Quadrupole sum rules for the m = 3 state of planar hydrogen, and the bounds that they give

In atomic units and the continuum, H = −½∇² − 1/r in the plane, and ψ is its nodeless state with m = 3, of energy E = −2/49. The operator W = (x + iy)² raises its angular momentum by 2. Let w be the weights of the normalized Wψ on the levels of H, continuum included, and ω their energies above E, in units of 2|E|. From the sums t_k = Σw/ωᵏ, bound P = Σwω/(ω² − ν²), this channel's part of the response at the real frequency ν = 1/4; and X = Σww′/(ω + ω′), this channel's dispersion sum for two such systems. Bounds are rounded outwards. Widths are taken from the printed bounds; other table entries, intermediate steps and diagnostics use unrounded values.

With s = 2r/7, the reduced radial function of Wψ is g = s^(11/2) e⁻ˢ, with the moments ⟨s⁻²⟩ = 2/55, ⟨s⁻¹⟩ = 2/11, ⟨s⟩ = 6, ⟨s²⟩ = 39 and ⟨s³⟩ = 273. In its channel, K = (H − E)/(2|E|) acts as K sʲg = [(j + 2)sʲ⁻¹ − ½j(j + 10)sʲ⁻²]g. Its lowest levels are ω₁ = ½(1 − (7/11)²) = 36/121 and ω₂ = ½(1 − (7/13)²) = 60/169, and the continuum starts at ½. Since Kg = 2g/s, t₋₁ = 4/11 and t₋₂ = 8/55.

Inverse powers stay polynomial (Dalgarno–Lewis). Matching from the top power down gives K⁻¹g = (11/12 + s/3)g, K⁻²g = (253/144 + 23s/36 + s²/12)g and K⁻³g = (36817/8640 + 3347s/2160 + 347s²/1440 + s³/60)g. So t₁ = 11/12 + 2 = 35/12, t₂ = ‖K⁻¹g‖²/‖g‖² = 121/144 + 11/3 + 13/3 = 1273/144, and likewise t₃ = 47531/1728, t₄ = 1807849/20736 and t₅ = 348451459/1244160. All sums to t₁₈ take 34 ms in exact arithmetic. They are moments in u = 1/ω, which lies between 0 and 121/36. Gauss's rule with k free nodes matches 2k moments, and Radau's, with one more node fixed, matches 2k + 1. If a function's next derivative keeps one sign, so does the error of either.

P is the integral of v/(1 − v/16) over v = u², with weights wω whose moments are t₋₁, t₁, t₃, …; these rules are its Padé approximants. The mean is t₁/t₋₁ = 385/48, and the function is convex, so P ≥ (35/12)/(1 − 385/768) = 2240/383 ≈ 5.848. The variance of v is 39083/3456. All derivatives are positive, so a node at the end, 1/ω₁² = 14641/1296, gives an upper bound. It takes the share 0.51304 and leaves the rest at 4.5691, so P ≤ (4/11)(0.51304×38.434 + 0.48696×6.3954) ≈ 8.303.
k | last sum used | Gauss | Radau | width/P
1 | t₃ | 5.84 | 8.31 | 31%
2 | t₇ | 7.87 | 8.09 | 2.7%
3 | t₁₁ | 8.0636 | 8.0734 | 0.12%
4 | t₁₅ | 8.07282 | 8.07315 | 0.0041%
The closed-form spectrum gives P = 8.07314 to six digits (uncertified).

For X, the kernel uu′/(u + u′) has negative even derivatives in each variable, so Gauss's rule for w is too high. That for wω, with the kernel u²u′²/(u + u′), is too low. One node each gives 1/(2t₋₁) = 11/8 ≤ X ≤ t₁/2 = 35/24. Two nodes for w are the roots of 299/48 − 31u/6 + u², with 0.2500 at 1.917 and 0.7500 at 3.250. So X ≤ 0.2500²×0.95833 + 2×0.2500×0.7500×1.2056 + 0.7500²×1.6250 ≈ 1.427. For wω they are 0.1099 at 1.721 and 0.2538 at 3.195.
k | last sum used | lower | upper | width/X
1 | t₁ | 1.375 | 1.459 | 5.9%
2 | t₃ | 1.4244 | 1.4261 | 0.12%
3 | t₅ | 1.425495 | 1.425534 | 0.0027%
4 | t₇ | 1.4255210 | 1.4255221 | 7.7×10⁻⁵%
The closed-form spectrum gives X = 1.42552 to six digits (uncertified).